Weighted cluster bounds for the t–J model on the distorted diamond chain at n = 1/2

Spin-½ electrons move on an infinite one-dimensional lattice with sites A, B and C in each cell, and the operators c are projected so that no site is doubly occupied. Each cell's bonds, with the far end's cell offset in brackets, are of two types:
  α (strong sides): A–B, C–A(1), with t = 1, J = 1
  β (weak sides): A–C, B–A(1), with t = 0.7, J = 0.49
Coordination numbers are 4 for A, and 2 for B and C.

  H = Σ_bonds [−t T_ij + J(S_i·S_j − (1/4) n_i n_j)],

with T_ij = Σ_σ (c†_iσ c_jσ + h.c.), n_i = n_i↑ + n_i↓ and S_i the spin at i. There are n = 1/2 electrons per site, or 3/2 per cell, and e is the ground-state energy per site. How well do clusters of 2 to 10 sites bound e from below?

Bounds are rounded outwards (lower ones down, upper ones up). Unless stated otherwise, gaps and percentages come from the printed numbers.

Single bonds. First write H as a sum of two-site operators h.
  α, 2 per cell (1 = A, 2 = B): h = −T_12 + S_1·S_2 − 0.25 n_1 n_2. With N = 0 to 2 electrons the lowest levels are 0, −1 and −1.
  β, 2 per cell (1 = A, 2 = C): h = −0.7 T_12 + 0.49 S_1·S_2 − 0.1225 n_1 n_2. The levels are 0, −0.7 and −0.49.
The minima add, so e ≥ [2 × (−1) + 2 × (−0.7)]/3 ≥ −1.1334.

Upper bounds come from trial states. Uncorrelated sites, filled at random, have energy −149/2400. A Fermi sea with one fixed spin direction on each site (a net spin of 0.25 per site) gives e ≤ −0.5311. Matrix-product states of bond dimension 16, 40 and 100 give e ≤ −0.7436, −0.7476 and −0.7483. A gap is the distance from a lower bound to −0.7483, relative to the energy −149/2400 + 0.7483 ≈ 0.6862 gained over the uncorrelated sites.

Anderson's clusters. Averaging a ground state over the lattice's symmetries keeps its energy and gives equivalent terms equal means. The equivalent sites are B ~ C. So if a cluster operator h has the same total coefficient, for each type of term, as one cell of H − μ Σ n_i, then 3e − 1.5μ = ⟨h⟩, which is at least the lowest level λ of h over all sectors of particle number and Sᶻ. Each bound has its own best μ, and a cluster's means refer to a mixture of the lowest states of h with the right density. The table gives the lower bound on e when each total is shared equally, and when the shares are optimized. Sites are named by position, so B1 is site B of cell 1.
row | sites | shape | bonds | largest sector | equal weights | optimized | gap | seconds
(a) | A0 B0 C0 | path | 1α 1β | 6 | −0.9531 | −0.9456 | 29% | <0.1
(b) | A0 B0 A1 | path | 1α 1β | 6 | −0.9563 | −0.9538 | 30% | <0.1
(c) | A0 B0 C0 A1 | 4-ring | 2α 2β | 12 | −0.9363 | −0.9363 | 27% | <0.1
(d) | A0 B0 C0 A1 B1 | 4-ring, one dangling site | 3α 2β | 30 | −0.8458 | −0.8352 | 13% | 0.2
(e) | C0 A1 B1 C1 A2 B2 | 4-ring, two dangling sites | 4α 2β | 90 | −0.8252 | −0.8204 | 11% | 0.1
(f) | A0 B0 C0 A1 B1 C1 | 4-ring, two dangling sites | 3α 3β | 90 | −0.8191 | −0.7953 | 6.8% | 0.2
(g) | A0 B0 C0 A1 B1 C1 A2 | two 4-rings | 4α 4β | 210 | −0.8186 | −0.7858 | 5.5% | 0.3
(h) | A0 B0 C0 A1 B1 C1 A2 B2 | two 4-rings, one dangling site | 5α 4β | 560 | −0.8182 | −0.7851 | 5.4% | 2
(i) | C0 A1 B1 C1 A2 B2 C2 A3 B3 | two 4-rings, two dangling sites | 6α 4β | 1680 | −0.7924 | −0.7752 | 3.9% | 1
(j) | A0 B0 C0 A1 B1 C1 A2 B2 C2 | two 4-rings, two dangling sites | 5α 5β | 1680 | −0.7968 | −0.7731 | 3.6% | 3
(k) | A0 B0 C0 A1 B1 C1 A2 B2 C2 A3 | three 4-rings | 6α 6β | 4200 | −0.7950 | −0.7671 | 2.7% | 8
With equal weights (k) loses to some smaller cluster. Optimized, (g) with 7 sites beats every equal-weight row.

Number the sites as listed, from 1. Row (a) has bonds α 12, β 13. Its optimized weights, at μ = −0.86, round to
  h = −2 T_12 − 1.4 T_13 + 2 S_1·S_2 + 0.98 S_1·S_3 − 0.5 n_1 n_2 − 0.245 n_1 n_3 + 0.86 n_1 + 1.14 n_2 + 0.58 n_3.
With 0, 1, 2, … electrons the lowest levels are about 0.00, −1.549, −1.545, 0.22. The proved minimum gives e ≥ [−1.5486 − 0.86 × 1.5]/3 = −0.9462. A separate certificate, not shown, has less rounded coefficients, and its own minimum over all particle numbers gives −0.9456.

Row (e) has bonds α 12 23 45 56, β 24 35. Its optimized weights, at μ = −0.28, round to
  h = −0.68(T_12 + T_56)/2 − 1.32(T_23 + T_45)/2 − 1.4(T_24 + T_35)/2 + 1.36(S_1·S_2 + S_5·S_6)/2 + 0.64(S_2·S_3 + S_4·S_5)/2 + 0.98(S_2·S_4 + S_3·S_5)/2 + 0.24(n_1 n_2 + n_5 n_6)/2 − 0.74(n_2 n_3 + n_4 n_5)/2 − 0.245(n_2 n_4 + n_3 n_5)/2 + 0.28(n_2 + n_5)/2 + 0.11(n_1 + n_6)/2 + 0.45(n_3 + n_4)/2.
The levels are about 0.00, −1.23, −1.99, −2.041, −2.041, −1.73, −1.19. The proved minimum gives e ≥ [−2.0410 − 0.28 × 1.5]/3 ≥ −0.8204.

Row (f) has bonds α 12 34 45, β 13 24 46. Its optimized weights, at μ = −0.34, round to
  h = −0.51 T_12 − 0.87 T_34 − 0.62 T_45 − 0.26 T_13 − 0.7 T_24 − 0.44 T_46 + 0.68 S_1·S_2 + 0.58 S_3·S_4 + 0.74 S_4·S_5 + 0.25 S_1·S_3 + 0.47 S_2·S_4 + 0.26 S_4·S_6 − 0.56 n_1 n_2 − 0.26 n_3 n_4 + 0.32 n_4 n_5 − 0.27 n_1 n_3 − 0.135 n_2 n_4 + 0.16 n_4 n_6 + 0.48 n_1 − 0.14 n_4 + 0.58 n_2 + 0.3 n_3 − 0.12 n_5 − 0.08 n_6.
The levels are about 0.00, −1.37, −1.875, −1.876, −1.881, −1.73, −1.02. The proved minimum gives e ≥ [−1.8807 − 0.34 × 1.5]/3 = −0.7969. A separate certificate with less rounded coefficients gives −0.7953.

Row (i) has bonds α 12 23 45 56 78 89, β 24 35 57 68. In its certificate, at μ = −0.28, h is the sum over rows of the coefficient times the average of the operators.
operators | equal share | mean at equal shares (uncertified) | optimized coefficient, rounded
T_ij on α bonds, total −2:
  T_12, T_89 | 1/3 | 0.61 | −0.28
  T_23, T_78 | 1/3 | 0.58 | −0.5
  T_45, T_56 | 1/3 | 0.50 | −1.22
T_ij on β bonds, total −1.4:
  T_24, T_68 | 1/2 | 0.63 | −0.46
  T_35, T_57 | 1/2 | 0.54 | −0.94
S_i·S_j on α bonds, total 2:
  S_1·S_2, S_8·S_9 | 1/3 | −0.10 | 0.43
  S_2·S_3, S_7·S_8 | 1/3 | −0.14 | 0.4
  S_4·S_5, S_5·S_6 | 1/3 | −0.08 | 1.17
n_i n_j on α bonds, total −0.5:
  n_1 n_2, n_8 n_9 | 1/3 | 0.19 | −0.02
  n_2 n_3, n_7 n_8 | 1/3 | 0.22 | −0.35
  n_4 n_5, n_5 n_6 | 1/3 | 0.21 | −0.13
S_i·S_j on β bonds, total 0.98:
  S_2·S_4, S_6·S_8 | 1/2 | −0.09 | 0.37
  S_3·S_5, S_5·S_7 | 1/2 | −0.06 | 0.61
n_i n_j on β bonds, total −0.245:
  n_2 n_4, n_6 n_8 | 1/2 | 0.18 | −0.275
  n_3 n_5, n_5 n_7 | 1/2 | 0.21 | 0.03
n_i on A, total 0.28:
  n_2, n_8 | 2/3 | 0.57 | 0.29
  n_5 | 1/3 | 0.54 | −0.01
n_i on B and C, total 0.56:
  n_1, n_9 | 1/3 | 0.46 | 0.07
  n_3, n_7 | 1/3 | 0.49 | 0.17
  n_4, n_6 | 1/3 | 0.46 | 0.32
The levels are about 0.00, −1.08, −1.60, −1.79, −1.905, −1.906, −1.872, −1.73, −1.58, −1.07. The proved minimum gives e ≥ [−1.9060 − 0.28 × 1.5]/3 ≥ −0.7754. A separate certificate with less rounded coefficients gives −0.7752. Equal weights let ⟨T_12⟩ exceed ⟨T_45⟩ by 0.11, and the optimum brings both to about 0.58.

Reweighting (i) gains 0.0172, or 39% of its gap at equal weights. By the unrounded bounds of separate runs, reweighting only T_ij gives 72% of that gain, only S_i·S_j gives 23%, only n_i gives 2% and only n_i n_j gives 2%. Reweighting all but T_ij gives 63%, all but S_i·S_j gives 90%, all but n_i gives 98% and all but n_i n_j gives 99%.

The gap 0.0269 of (i) splits among the terms of H by the difference of their uncertified means:
term | coefficient per site | mean in the bound | in the best trial state | part of the gap
T_ij on α bonds | −2/3 | 0.578 | 0.583 | −0.003
T_ij on β bonds | −7/15 | 0.520 | 0.461 | 0.028
S_i·S_j on α bonds | 2/3 | −0.109 | −0.111 | −0.001
n_i n_j on α bonds | −1/6 | 0.205 | 0.204 | 0.0002
S_i·S_j on β bonds | 49/150 | −0.070 | −0.057 | 0.004
n_i n_j on β bonds | −49/600 | 0.213 | 0.224 | −0.001

Result: −0.7671 ≤ e ≤ −0.7483, a gap of 2.7%. The lower bound comes from row (k), by a separate certificate that is not shown. The best mean-field energy found, −0.5311, is too high by 0.2172 to 0.2360.